The order of the levels of the Haken exciton potential

In the continuum in three dimensions, H = −½∇² + V(r) in atomic units, with V(r) = −(1 + 0.5(e^(−2r) + e^(−4r)))/r. A level's label starts with its number of radial nodes plus ℓ + 1. In what order do the lowest levels come, and how short a proof does each step have?

Bounds are rounded outwards (lower ones down, upper ones up), and each staircase's heights away from the curve that it bounds, sometimes with an extra margin. Gaps between levels come from the printed numbers.

At a fixed energy ε, w = √r times the radial function obeys w″ = Qw in the variable ln r, with Q = (ℓ + ½)² + 2r²(V − ε). By Sturm's theorem its zeros count the sector's levels below ε, and raising Q can only remove zeros. So a staircase above Q can prove that one level is below ε, and a staircase below Q that the next is above. The table lists consecutive levels from a validated integration, with the running number of states, not counting spin. It then gives the gap to the next level, between the middles of their intervals and relative to the lower one's binding energy, a separating ε, and the fewest steps found for the two staircases, with at most 60 each and round radii.

level | E between | states | gap | ε | steps
1s | −0.7902 and −0.7901 | 1 | 81% | −0.3 | 5 + 4
2s | −0.1507 and −0.1506 | 2 | 16% | −0.134 | 29 + 21
2p | −0.1270 and −0.1269 | 5 | 51% | −0.09 | 6 + 9
3s | −0.06266 and −0.06265 | 6 | 10% | −0.059 | 60 + 36
3p | −0.056181 and −0.056180 | 9 | 1.1% | – | none found
3d | −0.055570 and −0.055569 | 14 | 39% | −0.049 | 9 + 9
4s | −0.03416 and −0.03415 | 15 | 7.7% | – | none found
4p | −0.031522 and −0.031521 | 18 | 0.83% | – | none found
4d | −0.031259 and −0.031258 | 23 | – | – | –

Three of these pairs of staircases are written out below. On a step of height ±k², let a be k times its length in ln r. Then y = w′/w becomes k(y + k tanh a)/(k + y tanh a) for +k², and k(y − k tan a)/(k + y tan a) for −k². A finite first step starts w at y = k, and the last step adds a zero if it's entered with y < −k. A wall is an infinitely high step, which starts w at zero or ends the count. Each row gives the radius where a step ends, its height (proved in interval arithmetic), a, the new y and the zeros so far. The proof itself uses unrounded a and y.

For 1s < −0.3, Q = 0.25 − 2r + 0.6r² − r e^(−2r) − r e^(−4r), and a staircase above Q must give at least one zero:
r | height | a | y | zeros
0.205 | 0.26 | – | 0.5099 | 0
0.5 | −0.36 | 0.5350 | 0.1026 | 0
2.6 | −0.85 | 1.520 | −5.652 | 0
5.1 | 5.66 | 1.603 | 2.905 | 1
∞ | wall | – | – | 1

For 2s > −0.3, Q = 0.25 − 2r + 0.6r² − r e^(−2r) − r e^(−4r), and a staircase below Q must give at most one zero:
r | height | a | y | zeros
0.057 | 0.04 | – | 0.2000 | 0
0.245 | −0.45 | 0.9782 | −0.5519 | 0
4.1 | −1.49 | 3.439 | −1.075 | 1
∞ | 2.13 | – | k ≈ 1.459 | 1

For 2p < −0.09, Q = 2.25 − 2r + 0.18r² − r e^(−2r) − r e^(−4r), and a staircase above Q must give at least one zero:
r | height | a | y | zeros
1.15 | 2.26 | – | 1.503 | 0
2.1 | 0.07 | 0.1593 | 0.8142 | 0
3.1 | −1.18 | 0.4231 | 0.2431 | 0
8 | −2.22 | 1.413 | −4.497 | 0
14.5 | 11.1 | 1.981 | 4.308 | 1
∞ | wall | – | – | 1

For 3s > −0.09, Q = 0.25 − 2r + 0.18r² − r e^(−2r) − r e^(−4r), and a staircase below Q must give at most two zeros:
r | height | a | y | zeros
0.034 | 0.12 | – | 0.3464 | 0
0.1 | −0.1 | 0.3411 | 0.1686 | 0
0.2 | −0.37 | 0.4216 | −0.09272 | 0
0.36 | −0.71 | 0.4953 | −0.5825 | 0
0.68 | −1.25 | 0.7111 | −2.804 | 0
2.5 | −3.65 | 2.487 | −0.6299 | 1
10 | −5.31 | 3.194 | −0.7630 | 2
13.5 | −1.76 | 0.3981 | −1.742 | 2
∞ | 6.05 | – | k ≈ 2.460 | 2

For 3d < −0.049, Q = 6.25 − 2r + 0.098r² − r e^(−2r) − r e^(−4r), and a staircase above Q must give at least one zero:
r | height | a | y | zeros
2.8 | 6.26 | – | 2.502 | 0
4.4 | 1.41 | 0.5367 | 1.517 | 0
5.8 | −0.65 | 0.2227 | 0.9356 | 0
7.4 | −2.05 | 0.3488 | 0.3352 | 0
13 | −3.18 | 1.005 | −1.907 | 0
15.5 | −1.2 | 0.1927 | −3.212 | 0
19.5 | 4.52 | 0.4881 | −7.119 | 0
30 | 34.46 | 2.529 | 6.702 | 1
∞ | wall | – | – | 1

For 4s > −0.049, Q = 0.25 − 2r + 0.098r² − r e^(−2r) − r e^(−4r), and a staircase below Q must give at most three zeros:
r | height | a | y | zeros
0.048 | 0.07 | – | 0.2646 | 0
0.145 | −0.23 | 0.5302 | −0.01250 | 0
0.3 | −0.6 | 0.5632 | −0.5067 | 0
0.58 | −1.12 | 0.6977 | −2.329 | 0
2 | −3.4 | 2.283 | −0.07747 | 1
3.1 | −5.02 | 0.9819 | −3.619 | 1
17.5 | −9.96 | 5.462 | −0.1036 | 3
22.5 | −4.74 | 0.5472 | −1.473 | 3
∞ | 4.86 | – | k ≈ 2.205 | 3